Bose–Bose mixture on the diamond chain at filling 1/2 + 1/4

Each site of the infinite diamond chain (each hub A is linked to the next through two B sites, which share a rung) holds any number of bosons a and b, with n = n_a + n_b. An A site (1/3 of all) has 4 side bonds, and a B site has 2 side bonds and 1 rung bond.
H = −Σ_side K_ij − ½ Σ_rung K_ij + Σ u_i, with K_ij = a_i†a_j + ¼b_i†b_j + h.c. and u = 15n_a(n_a − 1) + 15n_b(n_b − 1) + 15n_a n_b.
Bound e, the lowest energy per site at mean density ⟨n_a⟩ = 1/2 and ⟨n_b⟩ = 1/4.

Bounds and percentage ranges are rounded outwards (lower ends down, upper ends up), and the tail's coefficients down. Gaps and other percentages come from the printed numbers.

Anderson's bound writes H as a sum of overlapping cluster Hamiltonians h, each at least its lowest level. A chemical potential handles the density: replacing u by v = u − 1.57n_a − 2.14n_b shifts e by −1.32. Each h conserves N = Σ n, so small N can be diagonalized (levels at or near the minimum are rounded down, to certified floors). For the tail of large N, h is bounded by a sum of one-site floors, since K_ij ≤ κ_i + κ_j with κ = n_a + ¼n_b, and minimizing over the composition gives u ≥ (45/4)n² − 15n. Of the coefficients of n_a and n_b, the lower is used for n.
A side bond, from A to B, has h = −K₁₂ + ¼v₁ + 0.4v₂. On |0, ab⟩, |b, a⟩, |a, b⟩, |ab, 0⟩ it is [4.516, −1/4, −1, 0; −1/4, −1.163, 0, −1; −1, 0, −1.2485, −1/4; 0, −1, −1/4, 2.8225]. For N = 0…3 the lowest levels, with their (N_a, N_b), are 0, −1.5172 (1, 0), −1.516 (1, 1), 1.525 (1, 2). For whole n the floor is 2.8125n² − 5.1425n ≥ 8n − 15.035 on A and 4.5n² − 7.628n ≥ 8n − 13.256 on B, so h ≥ 8N − 28.291, which is at least 3.709 from N = 4 on.
A rung bond has h = −½K₁₂ + 0.2(v₁ + v₂). On |a, b⟩, |ab, 0⟩ (symmetrized) it is [−0.742, −5/8; −5/8, 2.258]. For N = 0…2 the lowest levels, with their (N_a, N_b), are 0, −0.814 (1, 0), −0.8671 (1, 1). For whole n the floor is 2.25n² − 3.814n ≥ 3n − 4.628 on each end, so h ≥ 3N − 9.256, which is at least −0.256 from N = 3 on.
So e ≥ 1.32 + 4/3 × (−1.5172) + 1/3 × (−0.8671) ≥ −0.992.

For the star of bonds around an A site, let h be 0.87u − 0.84n_a − 1.5n_b at the centre, plus the mean of 1.38u − 1.12n_a − 2.02n_b − 3.44K over its 4 side neighbours. For N = 0…7 the lowest levels, with their (N_a, N_b), are 0, −2.303 (1, 0), −3.157 (2, 0), −3.579 (3, 0), −3.5805 (4, 0), −3.567 (0, 5), 0.91 (2, 4), 5.583 (3, 4). For whole n the floor is 9.7875n² − 17.33n ≥ 6n − 13.5425 on the centre and 3.88125n² − 6.315n ≥ 6n − 9.105 on each of 4 tips, so h ≥ 6N − 49.9625, which is at least −1.9625 from N = 8 on.
For the star of bonds around a B site, let h be 0.21u − 0.2n_a − 0.41n_b at the centre, plus the mean of 0.065u + 0.005n_a − 0.015n_b − 0.28K over its 2 side neighbours, plus 0.1u − 0.07n_a − 0.11n_b − 0.25K for its rung neighbour. For N = 0…7 the lowest levels, with their (N_a, N_b), are 0, −0.451 (1, 0), −0.5436 (2, 0), −0.544 (1, 2), −0.5431 (0, 4), −0.069 (1, 4), 0.421 (2, 4), 1.778 (3, 4). For whole n the floor is 2.3625n² − 3.88n ≥ 1.5n − 3.0175 on the centre, 0.36562n² − 0.625n ≥ 1.5n − 3.08442 on each of 2 tips and 1.125n² − 1.82n ≥ 1.5n − 2.195 on one tip, so h ≥ 1.5N − 11.382, which is at least 0.618 from N = 8 on.
The stars add up to H with u replaced by u − 0.83n_a − 1.53n_b, so e ≥ 0.7975 + 1/3 × (−3.5805) + 2/3 × (−0.544) ≥ −0.759.

Trial states bound e from above. The best Gutzwiller product of one-site states that was found has probabilities P(0), P(1), … ≈ 0.308, 0.686, 0.006, <0.001, … with |⟨a⟩| = 0.49 and |⟨b⟩| = 0.25 on A, and 0.229, 0.767, 0.004, <0.001, … with |⟨a⟩| = 0.39 and |⟨b⟩| = 0.30 on B. From its unrounded amplitudes, on-site energy 0.102 and hopping −0.619 give e ≤ −0.517. Products of clusters of 2 sites, holding 1/4 of the side bonds and 1/2 of the rung bonds, give −0.540. Matrix-product states of bond dimension 2, 4, 8 and 12 give −0.608, −0.635, −0.680 and −0.684.

In the table, a cluster's bonds first have equal weights within a class, each with its share of its ends. Then each u, n_a, n_b and bond gets its own weight. The chemical potential is optimized for every entry. Sectors up to the listed N (lower for a row's smaller clusters) are certified one by one, on symmetric states, which hold the lowest level by Perron–Frobenius. A star's rim is the bonds among its tips. Gaps from the reweighted bounds to −0.684 are relative to T = 0.793, the size of the hopping energy in the matrix-product state.
clusters | sites | N ≤ | states in the largest sector | e ≥ (equal) | e ≥ (reweighted) | gap | seconds
bonds | 2, 2 | 18 | 100 | −0.992 | −0.983 | 38% | 2
pairs of adjacent bonds of one class + rung bonds | 3, 3, 2 | 7 | 78 | −0.930 | −0.902 | 27% | 0.7
triangles | 3 | 7 | 78 | −0.905 | −0.905 | 28% | 0.1
two triangles on one bond | 4 | 8 | 349 | −0.770 | −0.770 | 11% | 0.5
stars | 5, 4 | 10 | 983 | −0.772 | −0.757 | 9.2% | 3
stars with their rims | 5, 4 | 10 | 2288 | −0.770 | −0.744 | 7.6% | 4

Once averaged over the lattice's symmetries, a state has the same ⟨n⟩, ⟨u⟩ and ⟨K⟩ throughout each class, and reweighting exploits that. The optimum of the equally weighted stars with their rims has these uncertified averages:
part | averages | its best share of the class's u or K
α: 1 A site of degree 4 | ⟨n⟩ = 0.79, ⟨u⟩ = 0.12 | 0.99
β: 4 B sites of degree 2 | ⟨n⟩ = 0.79, ⟨u⟩ = 0.05 | 1.00
4 side bonds α–β | ⟨K⟩ = 0.42 | 1.00
2 rung bonds β–β | ⟨K⟩ = 0.42 | 0.99
γ: 2 B sites of degree 3 | ⟨n⟩ = 0.70, ⟨u⟩ = 0.13 | <0.01
δ: 2 A sites of degree 2 | ⟨n⟩ = 0.71, ⟨u⟩ = 0.30 | 0.01
4 side bonds γ–δ | ⟨K⟩ = 0.80 | <0.01
1 rung bond γ–γ | ⟨K⟩ = 0.70 | 0.01
After reweighting, and leaving out any cluster whose bonds get almost no weight, ⟨u⟩ = 0.18 on A sites, ⟨u⟩ = 0.09 on B sites, ⟨K⟩ = 0.58 on side bonds and ⟨K⟩ = 0.54 on rung bonds. Leaving the weights of n, of u or of the bonds unoptimized gives −0.762, −0.755 or −0.757. With all weights free, also making equivalent sites agree on every P(n) up to n = 4 gives −0.743. Thus −0.743 ≤ e ≤ −0.684, and the Gutzwiller bound is too high by 21% to 29% of T.

With the hopping scaled by s, using reweighted stars:
s | e ≥ | Gutzwiller e ≤
1/4 | −0.166 | −0.112
1/2 | −0.348 | −0.235
3/4 | −0.545 | −0.369
5/4 | −0.983 | −0.679
3/2 | −1.225 | −0.859
2 | −1.757 | −1.273
As e is concave in s, the true hopping energy at s = 1 is at least (−1.757 + 0.684)/1 = −1.073 and at most (−0.684 + 0.166)/0.75 < −0.690.